Squares of spin sums for a Heisenberg magnet on a graph of six sites and ten bonds

Site i has spin sᵢ and spin vector Sᵢ (ħ = 1). Enclose the lowest eigenvalue E₀ of
  (a) H = S₁·S₂ + S₁·S₃ + 2S₁·S₄ + S₂·S₄ + S₂·S₅ + S₃·S₄ + S₃·S₅ + 2S₃·S₆ + S₄·S₆ + S₅·S₆, with all spins 5/2
  (b) H = S₁·S₂ + S₁·S₃ + 2S₁·S₄ + S₂·S₄ + 2S₂·S₅ + S₃·S₄ + S₃·S₅ + 2S₃·S₆ + S₄·S₆ + S₅·S₆, with all spins 5/2
  (c) H = S₁·S₂ + 2S₁·S₃ + 2S₁·S₄ + S₂·S₄ + S₂·S₅ + 2S₃·S₄ + S₃·S₅ + 2S₃·S₆ + 2S₄·S₆ + S₅·S₆, with spin 2 on sites 1, 2, 5 and 6; 5/2 on sites 3 and 4

Bounds are rounded outwards (lower ones down, upper ones up). Percentages come from the rounded numbers as printed, and those for product states are rounded up.

(a) Each Sᵢ² is a number, so any diagonal may be added to the matrix of couplings. The diagonal (3, 2, 2, 2, 2, 3) makes it positive semidefinite:
  2H + 3S₁² + 2S₂² + 2S₃² + 2S₄² + 2S₅² + 3S₆² = (1/2)(S₁ + 2S₂ + S₄ + S₅)² + (1/3)(2S₃ + S₄ + S₅ + 3S₆)² + (1/6)(3S₁ + 2S₃ + S₄ + S₅)² + (S₁ + S₄ − S₅)².
So E₀ ≥ −[3·(35/4) + 2·(35/4) + 2·(35/4) + 2·(35/4) + 2·(35/4) + 3·(35/4)]/2 = −245/4 = −61.25. Not every square can vanish:
  (S₁ + 2S₂ + S₄ + S₅)² ≥ 19/4. With A = S₁ + S₄ + S₅ and B = S₂ it equals 2(A + B)² − A² + 2B², which is least when A + B, A and B have the spins 2, 9/2 and 5/2.
  (S₁ + S₄ − S₅)² ≥ 19/4. With A = S₁ + S₄ and B = S₅ it equals −(A + B)² + 2A² + 2B², which is least when the spins are 9/2, 2 and 5/2.
This adds [(1/2)·(19/4) + 19/4]/2, and E₀ ≥ −923/16 = −57.6875.

For an upper bound, take coherent spins in a plane, with sites 1 to 6 at 0°, 90°, 150°, 210°, 270°, 0°. Each bond gives its coupling times sᵢsⱼ times a cosine. Leaving out any zeros, ⟨H⟩ = (25/4)·(−√3/2) + (25/2)·(−√3/2) + (25/4)·(−1/2) + (25/4)·(−1) + (25/4)·(1/2) + (25/4)·(−1/2) + (25/2)·(−√3/2) + (25/4)·(−√3/2) = −75/8 − 75√3/4 ≤ −41.8509. For classical vectors of lengths sᵢ the same identity gives H ≥ −175/4, so no product state is more than 4.6% deeper.

To do better, take the state with
  S₁ + S₆ (spin 5) and S₃ + S₄ (spin 5) coupled to spin 0, with scalar product −30
  the singlet S₂·S₅ = −35/4
In a group of sites at its largest spin p, Sᵢ acts as sᵢ/p times the group's spin, and an inner bond gives sᵢsⱼ. A bond between separate factors of the state gives ⟨Sᵢᶻ⟩⟨Sⱼᶻ⟩. This gives ⟨H⟩ = −15/2 + 2·(−15/2) − 35/4 + 25/4 + 2·(−15/2) − 15/2 = −95/2 = −47.5.

Hence −57.6875 ≤ E₀ ≤ −47.5, a gap of 21% of the trial energy's depth below the spectrum's mean (at 0).

(b) The diagonal (3, 3, 2, 2, 3, 3) makes the couplings positive semidefinite:
  2H + 3S₁² + 3S₂² + 2S₃² + 2S₄² + 3S₅² + 3S₆² = (1/3)(3S₁ + S₂ + S₃ + 2S₄)² + (1/6)(S₂ + S₃ + 2S₄ + 3S₆)² + (1/6)(−S₂ + 3S₃ + 2S₅ + 3S₆)² + (7/3)(S₂ + S₅)².
So E₀ ≥ −[3·(35/4) + 3·(35/4) + 2·(35/4) + 2·(35/4) + 3·(35/4) + 3·(35/4)]/2 = −70.

For an upper bound, take coherent spins in a plane, with sites 1 to 6 at 0°, 270°, 210°, 150°, 90°, 0°. Then ⟨H⟩ = (25/4)·(−√3/2) + (25/2)·(−√3/2) + (25/4)·(−1/2) + (25/2)·(−1) + (25/4)·(1/2) + (25/4)·(−1/2) + (25/2)·(−√3/2) + (25/4)·(−√3/2) = −125/8 − 75√3/4 ≤ −48.1009. For classical vectors the same identity gives H ≥ −50, so no product state is more than 4.0% deeper.

To do better, take the state with
  S₃ + S₄ (spin 5) and S₁ + S₆ (spin 5) coupled to spin 0, with scalar product −30
  the singlet S₂·S₅ = −35/4
This gives ⟨H⟩ = −15/2 + 2·(−15/2) + 2·(−35/4) + 25/4 + 2·(−15/2) − 15/2 = −225/4 = −56.25.

Hence −70 ≤ E₀ ≤ −56.25, a gap of 24% of the trial energy's depth below the spectrum's mean (at 0).

(c) The diagonal (3, 2, 7/2, 7/2, 2, 3) makes the couplings positive semidefinite:
  2H + 3S₁² + 2S₂² + (7/2)S₃² + (7/2)S₄² + 2S₅² + 3S₆² = (1/2)(S₁ + 2S₂ + S₄ + S₅)² + (1/3)(2S₃ + 2S₄ + S₅ + 3S₆)² + (1/10)(5S₁ + 4S₃ + 3S₄ − S₅)² + (1/240)(11S₃ − 13S₄ + 16S₅)² + (1/16)(S₃ + S₄)².
So E₀ ≥ −[3·6 + 2·6 + (7/2)·(35/4) + (7/2)·(35/4) + 2·6 + 3·6]/2 = −485/8 = −60.625. Also
  (S₁ + 2S₂ + S₄ + S₅)² ≥ 15/4. With A = S₁ + S₄ + S₅ and B = S₂ it equals 2(A + B)² − A² + 2B², which is least when the spins are 3/2, 7/2 and 2.
This adds [(1/2)·(15/4)]/2, and E₀ ≥ −955/16 = −59.6875.

For an upper bound, take coherent spins in a plane, with sites 1 to 6 at 0°, 120°, 150°, 270°, 300°, 60°. Then ⟨H⟩ = 4·(−1/2) + 10·(−√3/2) + 5·(−√3/2) + 4·(−1) + (25/2)·(−1/2) + 5·(−√3/2) + 10·(−√3/2) + 4·(−1/2) = −57/4 − 15√3 ≤ −40.2307. For classical vectors the same identity gives H ≥ −335/8, so no product state is more than 4.1% deeper.

To do better, take the state with
  S₂ + S₆ (spin 4) and S₄ + S₅ (spin 9/2) coupled to spin 1/2 up, with scalar product −22 and ⟨S₂ᶻ⟩ = ⟨S₆ᶻ⟩ = −2/3, ⟨S₄ᶻ⟩ = 55/54, ⟨S₅ᶻ⟩ = 22/27
  S₃ and S₁ coupled to spin 1/2 down, with scalar product −7 and ⟨S₁ᶻ⟩ = 2/3, ⟨S₃ᶻ⟩ = −7/6
The moments follow from a rule: if spins p and q are coupled to total spin S with Sᶻ = S, the first has the mean z component [S(S+1) + p(p+1) − q(q+1)]/(2S + 2). This gives ⟨H⟩ = (2/3)·(−2/3) + 2·(−7) + 2·(2/3)·(55/54) − 55/9 − 44/9 + 2·(−7/6)·(55/54) + (−7/6)·(22/27) + 2·(−7/6)·(−2/3) + 2·(−55/9) − 44/9 = −6961/162 ≤ −42.9691.

Hence −59.6875 ≤ E₀ ≤ −42.9691, a gap of 39% of the trial energy's depth below the spectrum's mean (at 0). Numerically (uncertified) E₀ ≈ −50.6268, so the lower bound has 54% of the slack.